Blume–Capel model on the Cairo pentagonal lattice, with J₁, J₂ and D

The infinite Cairo pentagonal lattice has sites (0,0), (4,4) of type A and (1,−3), (−3,−1), (3,1), (−1,3) of type B, repeated with periods (8,0) and (0,8), with metric R² = x² + y². Each site has a spin S = 0 or ±1, and H = Σ J SᵢSⱼ + Σ D Sᵢ², counting each pair once, with couplings labelled by symmetry class.

class | R² | example | pairs per site
1 | 8 | (5,−1) to (3,1), B–B | 1/3
2 | 10 | (0,0) to (3,1), A–B | 4/3

Bound the ground-state energy per site, E₀, for (J₁, J₂, D) = (3, −3, 2), (3, 3, 1), (−4, −1, 1) and (−4, 2, 1).

With spatial averages Q = ⟨S²⟩ and C = ⟨SᵢSⱼ⟩, the energy per site is E = (1/3)J₁C₁ + (4/3)J₂C₂ + (1/3)DQ_A + (2/3)DQ_B. An inequality that holds in every state of a small cluster can be averaged over all the cluster's symmetry images. That makes it a linear constraint on these moments in any configuration, periodic or not. Below, a, b, c, … are the values on a cluster's sites, in order, and brackets give the classes of their pairs. Each step adds a constraint that the last optimum violates, and minimizes E again. The steps were picked from a wider search, with the final certificate known.

For (3, −3, 2), E = (2/3)Q_A + (4/3)Q_B + C₁ − 4C₂. Term by term, E ≥ −5 at the moments (Q_A, Q_B, C₁, C₂) = (0, 0, −1, 1).
On the pair a (0,0), b (3,1) [types AB; in class 2], b² − ab ≥ 0 in all 3² states, so L₁ = Q_B − C₂ ≥ 0. It was −1 at the last optimum; now linear programming gives E ≥ −11/3 at (0, 1, −1, 1).
On the sites of L₁, a² − ab ≥ 0 in all 3² states, so L₂ = Q_A − C₂ ≥ 0. It was −1; now E ≥ −3 at (1, 1, −1, 1).
On the 4-site cluster a (0,0), b (3,1), c (−1,3), d (1,5) [types ABBB; cd in class 1; ab, ac in 2; bc, bd in a further class 3, with R² = 20], 3a² + b² + 2c² − 3ab − 4ac + bc − bd + cd ≥ 0 in all 3⁴ states, so L₃ = 3Q_A + 3Q_B + C₁ − 7C₂ ≥ 0. It was −2; now E ≥ −13/7 at (1, 1, −1, 5/7).
On the sites of L₃, −2ab − 2ac + bc − bd + cd ≥ −3 in all 3⁴ states, so L₄ = 3 + C₁ − 4C₂ ≥ 0. It was −6/7; now E ≥ −5/3 at (1, 1/2, −1, 1/2).
On (5,−1), (3,1) [types BB; in class 1], a² + b² + 2ab ≥ 0 in all 3² states, so L₅ = Q_B + C₁ ≥ 0. It was −1/2; now E ≥ −23/15 at (1, 3/5, −3/5, 3/5).
On the sites of L₃, 2a² + 3c² + d² − 2ab − 4ac + bc − bd + 2cd ≥ 0 in all 3⁴ states, so L₆ = Q_A + 2Q_B + C₁ − 3C₂ ≥ 0. It was −1/5; now E ≥ −13/9 at (1, 2/3, −1/3, 2/3).
On a (4,−4), b (1,−3), c (5,−1), d (0,0), e (8,0), f (3,1), g (7,3), k (4,4) [types ABBAABBA], add these lines, whose means follow the arrows:
  2(c² + f²) → 4Q_B
  4cf → 4C₁
  −(ab + bd + eg + gk) − 3(ac + ce + df + fk) → −16C₂
  ae + dk − (ad + ek) → 0, in a further class 5, with R² = 32
Over 3⁸ states the least sum is −8, so L₇ = 2 + Q_B + C₁ − 4C₂ ≥ 0. It was −1/3; now E ≥ −4/3 at (1/2, 1, −1, 1/2).
The certificate is E + 4/3 = (2/9)L₃ + (1/9)L₄ + (1/6)L₅ + (1/2)L₇, in which no term is negative. From above, a search of periodic cells suggests S = 0 at (−4,4), (4,4); S = −1 at (1,−3), (−3,−1), (0,0), (3,1), (−1,3); otherwise S = +1, with periods (8,8), (8,−8) (12-site cell). Per cell SᵢSⱼ sums to −4 over 4 and 8 over 16 pairs, which matches the optimum, so E₀ = −4/3.
Relative to the ordering energy (a uniformly random configuration’s energy minus this one’s), 4/3 + 4/3 = 8/3, the gap went 138%, 88%, 63%, 20%, 13%, 7.5%, 4.2%, 0, and dropping one constraint reopens it to 4.2% (L₇). Dropping just L₃, L₄ or L₅ costs nothing. For general couplings the multipliers are D/9 on L₃, (3J₁ − 4D)/9 on L₄, (4J₁ + 4J₂ + D)/12 on L₅ and (3D − 4J₁ − 4J₂)/12 on L₇. Varying D alone, the proof holds for 0 ≤ D ≤ 9/4. Below 0 the structure is beaten by S = −1 at (−3,−1), (0,0), (3,1), (−1,3), (7,3), (4,4); otherwise S = +1, with periods (8,8), (8,−8) (12-site cell), with moments (1, 1, −1, 1/2).

For (3, 3, 1), E = (1/3)Q_A + (2/3)Q_B + C₁ + 4C₂. With L₁ to L₇, E ≥ −13/3 at (0, 1, −1, −1).
On the sites of L₁, a² + ab ≥ 0 in all 3² states, so L₈ = Q_A + C₂ ≥ 0. It was −1; now E ≥ −4 at (1, 1, −1, −1).
On the sites of L₃, 2ab + 2ac + bc − bd + cd ≥ −3 in all 3⁴ states, so L₉ = 3 + C₁ + 4C₂ ≥ 0. It was −2; now E ≥ −11/4 at (3/4, 0, 0, −3/4).
On the sites of L₁, b² + ab ≥ 0 in all 3² states, so L₁₀ = Q_B + C₂ ≥ 0. It was −3/4; now E ≥ −12/5 at (3/5, 3/5, −3/5, −3/5).
On the sites of L₃, 2a² + 3c² + d² + 2ab + 4ac + bc − bd + 2cd ≥ 0 in all 3⁴ states, so L₁₁ = Q_A + 2Q_B + C₁ + 3C₂ ≥ 0. It was −3/5; now E ≥ −9/4 at (3/4, 3/4, 0, −3/4).
On the sites of L₃, 3a² + b² + 2c² + 3ab + 4ac + bc − bd + cd ≥ 0 in all 3⁴ states, so L₁₂ = 3Q_A + 3Q_B + C₁ + 7C₂ ≥ 0. It was −3/4; now E ≥ −20/9 at (1, 2/3, −1/3, −2/3).
On the sites of L₇, add:
  2(c² + f²) → 4Q_B
  4cf → 4C₁
  3(ac + ce + df + fk) + ab + bd + eg + gk → 16C₂
  ae + dk − (ad + ek) → 0, in class 5
Over 3⁸ states the least sum is −8, so L₁₃ = 2 + Q_B + C₁ + 4C₂ ≥ 0. It was −1/3; now E ≥ −13/6 at (1/2, 1, −1, −1/2).
The certificate is E + 13/6 = (11/18)L₉ + (1/6)L₁₁ + (1/18)L₁₂ + (1/6)L₁₃. Take S = 0 at (0,0), (0,8); S = −1 at (1,−3), (5,−1), (−5,1), (−1,3), (4,4); otherwise S = +1, with periods (8,8), (8,−8) (12-site cell). Per cell SᵢSⱼ sums to −4 over 4 and −8 over 16 pairs, which matches the optimum, so E₀ = −13/6.
Relative to the ordering energy, 2/3 + 13/6 = 17/6, the gap went 76%, 65%, 21%, 8.2%, 2.9%, 2.0%, 0, and dropping one constraint reopens it to 2.0% (L₁₃). Dropping just L₉, L₁₁ or L₁₂ costs nothing. The simpler choice of S = +1 on type A and S = −1 on type B has moments (1, 1, 1, −1), so the certificate's nonzero term is L₁₁ = 1, and it lies (1/6)·1 = 1/6 above the lower bound.

For (−4, −1, 1), E = (1/3)Q_A + (2/3)Q_B − (4/3)C₁ − (4/3)C₂. With L₁ to L₁₃, E ≥ −5/3 at (1, 1, 1, 1).
The certificate is E + 5/3 = (2/3)L₁ + (1/3)L₂ + (4/3)(1 − C₁) + (1/3)(1 − C₂). Take S = +1 everywhere. Per cell SᵢSⱼ sums to 2 over 2 and 8 over 8 pairs, which matches the optimum, so E₀ = −5/3.
Relative to the ordering energy, 2/3 + 5/3 = 7/3, dropping one constraint reopens the gap to 4.1% (L₁). Dropping just L₂ costs nothing. As Q_A = 1 + L₂ − (1 − C₂), and Q_A ≤ 1 always, any configuration within ε of E₀ has 1 − 3ε ≤ Q_A ≤ 1.

For (−4, 2, 1), E = (1/3)Q_A + (2/3)Q_B − (4/3)C₁ + (8/3)C₂. With L₁ to L₁₃, E ≥ −3 at (1, 1, 1, −1).
The certificate is E + 3 = (1/3)L₈ + (2/3)L₁₀ + (4/3)(1 − C₁) + (5/3)(1 + C₂). Take S = +1 on type A and S = −1 on type B. Per cell SᵢSⱼ sums to 2 over 2 and −8 over 8 pairs, which matches the optimum, so E₀ = −3.
For general couplings the multipliers are D/3 on L₈, 2D/3 on L₁₀, −J₁/3 on (1 − C₁) and (4J₂ − 3D)/3 on (1 + C₂). Varying D alone, the proof holds for 0 ≤ D ≤ 8/3.

The searches whose results were kept took 0.2 s.